Hydrogen in a three-quarter ball with a Robin wall: local-energy bounds

In atomic units, H = −½∇² − 1/r acts in the 3D continuum region r < 4, 0 < φ < 3π/2, with ∂ψ/∂r = 0.25ψ at r = 4 and ψ = 0 on the flat part of the boundary. The wave function is regular at r = 0. Bound E, the lowest level with the angular factor (sin θ)^(2/3) sin(2φ/3), from both sides. Levels are counted within that sector.

Bounds are rounded outwards (lower ones down, upper ones up). Gaps come from the printed numbers.

The angular factor is an eigenfunction of the angular Laplacian with eigenvalue −10/9. Put r = 4x and write the radial function as r^(2/3) f(x). On 0 < x < 1,
  Hf = [−3x f″ − 10f′ − 24f]/(96x).
The boundary condition is f′(1) = (1/3)f(1). If f > 0 inside, E lies between the extremes of the local energy e = Hf/f (Barta). For e to stay finite, f needs f′(0) = −(12/5)f(0) (the cusp).

For f = a₀ + a₁x + a₂x² that means 12a₀ + 5a₁ = 0 and a₀ − 2a₁ − 5a₂ = 0, so f = 25 − 60x + 29x². It has a zero between 0 and 3/4, since f(3/4) = −59/16, and gives no bound.

Degree 4 allows:
  f = 10 − 24x + 32x² − 21x³ + 6x⁴,
  f′ = −24 + 64x − 63x² + 24x³,
  f″ = 64 − 126x + 72x²,
  96x·Hf = −256x + 240x² + 48x³ − 144x⁴,
  e = (−16 + 15x + 3x² − 9x³)/(60 − 144x + 192x² − 126x³ + 36x⁴).
Expand both polynomials in x^j(1 − x)^(4 − j):
j | numerator | denominator | ratio
0 | −16 | 60 | −0.267
1 | −49 | 96 | −0.510
2 | −48 | 120 | −0.400
3 | −22 | 66 | −0.333
4 | −7 | 18 | −0.389
The denominators are positive, so f has no other zero and e is a weighted mean of the ratios. Rows 1 and 0, rounded outwards, prove −0.511 ≤ E ≤ −0.266. Subdivision sharpens that to −0.395 ≤ E ≤ −0.266, with e least near x = 0.50.

Degree 6 does better:
  f = 10 − 24x + 36x² − 35x³ + 24x⁴ − 10x⁵ + 2x⁶,
  f′ = −24 + 72x − 105x² + 96x³ − 50x⁴ + 12x⁵,
  f″ = 72 − 210x + 288x² − 200x³ + 60x⁴,
  96x·Hf = −360x + 816x² − 984x³ + 524x⁴ − 60x⁵ − 48x⁶,
  e = (−90 + 204x − 246x² + 131x³ − 15x⁴ − 12x⁵)/(240 − 576x + 864x² − 840x³ + 576x⁴ − 240x⁵ + 48x⁶).
Expand both polynomials in x^j(1 − x)^(6 − j):
j | numerator | denominator | ratio
0 | −90 | 240 | −0.3750
1 | −336 | 864 | −0.3889
2 | −576 | 1584 | −0.3636
3 | −613 | 1656 | −0.3702
4 | −408 | 1080 | −0.3778
5 | −153 | 408 | −0.3750
6 | −28 | 72 | −0.3889
Rows 1 and 2 prove −0.3889 ≤ E ≤ −0.3636. Subdivision sharpens that to −0.3889 ≤ E ≤ −0.3732, with e least at x = 1.

The next level in the sector is Δ ≈ 0.644 higher. Polynomials fitted to flatten e about a numerical solution's energy, checked exactly, give:
degree | lower | upper | gap/Δ | seconds
4 | −0.419 | −0.337 | 0.13 | 0.007
6 | −0.3810 | −0.3789 | 0.0033 | 0.01
8 | −0.379986 | −0.379958 | 4.3e-5 | 0.02
10 | −0.37997248 | −0.37997224 | 3.7e-7 | 0.02

At E ≈ −0.3800 the eigenfunction's series begins 1 − 2.4x + 3.62x² − 3.63x³ + 2.88x⁴ − 1.83x⁵, and f/10 begins 1 − 2.4x + 3.6x² − 3.5x³ + 2.4x⁴ − x⁵. The printed f of degree 6 has ⟨r⟩ ≈ 3.104, against 3.112 for the eigenfunction (both uncertified). Its bounds are 0.024 Δ apart, while its mean energy is only 3.6e-5 Δ above E (from unrounded values).

Local-energy bounds on the same level as the outer wall moves:
outer wall's r | lower | upper
2.8 | −0.48640 | −0.48639
3.6 | −0.41036 | −0.41035
4 | −0.37998 | −0.37997
5.2 | −0.31083 | −0.31082
Enlarging the cavity from 2.8 to 3.6 raises the level, which couldn't happen with ψ = 0 on that wall.